Effective mass along ∇z from the ground state's density, in a hexagonal lattice with space group P6₃/mmc

In the infinite continuum, H = −∇² + (∇²√ρ)/√ρ has ground state √ρ, where

ρ = 1 − 0.15 C₁ + 0.4 C₂
C₁ = cos x + cos y + cos(x − y)
C₂ = [sin x − sin y − sin(x − y)] sin z

The coordinates are the phases of the reciprocal basis vectors, in which ∇² = ∂x² + ∂x∂y + ∂y² + 1.5∂z². For small k along ∇z the lowest band is φ|k|². Bound φ = m/m*, which is also a mean-field condensate's superfluid fraction at this density.

Bounds are rounded outwards (lower ones down, upper ones up). Percentages come from the printed numbers.

For periodic u, the state √ρ exp(iκ(z + u)) has energy κ²J, where J = ⟨ρ|∇(z + u)|²⟩ is a mean over the cell. The best u is exact to order κ², so φ = min J/1.5. Subdividing the cell proves 0.18 ≤ ρ ≤ 2.27, so φ ≥ 0.18. By Cauchy–Schwarz, any conserved current also gives a lower bound. A uniform one gives φ ≥ 1/⟨1/ρ⟩ ≥ 0.85, and straight streamlines (Leggett) the mean of each line's harmonic mean, φ ≥ 0.87. At fixed z, ρ averages to 1, so no u(z) improves on φ ≤ 1.

Any u has a residual r = ∇·ρ∇(z + u), and correcting it would lower J by exactly ⟨r (−∇·ρ∇)⁻¹ r⟩. Replacing ρ there by its extremes puts the minimum between J − R/0.18 and J − R/2.27, where R = ⟨r (−∇²)⁻¹ r⟩. These six waves are needed, with −∇²f = tf:

wave | t | mean square
f₁ = [sin x − sin y − sin(x − y)] cos z | 2.5 | 3/4
f₂ = [sin 2x − sin 2y − sin(2x − 2y)] cos z | 5.5 | 3/4
f₃ = sin 2z | 6 | 1/2
f₄ = [cos x + cos y + cos(x − y)] sin 2z | 7 | 3/4
f₅ = [cos(2x − y) + cos(x − 2y) + cos(x + y)] sin 2z | 9 | 3/4
f₆ = [cos 2x + cos 2y + cos(2x − 2y)] sin 2z | 10 | 3/4

∇z·∇C₁ = 0 and ∇z·∇C₂ = 1.5 f₁. So u = 0 has r = 0.6 f₁ and R = 0.6²×(3/4)/2.5 ≈ 0.1080, giving 0.600 ≤ φ ≤ 0.969, which gains nothing from below. Next vary u in f₁.

−∇·(C₁∇f₁) = −2 f₁ + (7/4) f₂
−∇·(C₂∇f₁) = (9/4) f₃ − (7/4) f₄ + (9/4) f₅ − (5/4) f₆

With coefficient c₁, J = 1.5 − 0.9 c₁ + 2.1 c₁². Near its minimum, u = 0.21 f₁ has J ≈ 1.4036 and
r = 0.012 f₁ + 0.055125 f₂ − 0.189 f₃ + 0.147 f₄ − 0.189 f₅ + 0.105 f₆.
Then R ≈ 0.00955 (its largest parts being 31% from f₅, 31% from f₃ and 24% from f₄), so 0.900 ≤ φ ≤ 0.933. The best u has the symmetry of ∇z·∇ρ, and all such waves up to a cutoff give:

symmetrized waves in u | J/1.5 ≤ | φ ≥ | φ ≤ | width/(1 − φ) | time
1 with t ≤ 2.5 | 0.936 | 0.899 | 0.933 | 48% | 11 ms
3 with t ≤ 6 | 0.934 | 0.912 | 0.932 | 28% | 0.9 ms
7 with t ≤ 10 | 0.9297 | 0.9244 | 0.9293 | 6.9% | 0.8 ms
16 with t ≤ 19 | 0.9289 | 0.9275 | 0.9288 | 1.8% | 1 ms
37 with t ≤ 33 | 0.92858 | 0.92834 | 0.92856 | 0.31% | 1 ms
82 with t ≤ 58 | 0.928523 | 0.928501 | 0.928521 | 0.028% | 15 ms
181 with t ≤ 100.5 | 0.9285171 | 0.9285154 | 0.9285170 | 0.0022% | 17 ms

So 1.0769862 ≤ m*/m ≤ 1.0769881. Second order in ρ − 1 gives 1 − 0.1080/1.5, which is provably too low, by about 0.72% of 1 − φ. Along ∇x, φ lies in [0.9589, 0.9590], so that direction is lighter.

Changing the modulation gives:

ρ | second order | certified φ
1 − 0.075 C₁ + 0.2 C₂ | 0.9820 | [0.9825, 0.9826]
1 + 0.075 C₁ − 0.2 C₂ | 0.9820 | [0.9801, 0.9802]
1 − 0.15 C₁ | 1 | 1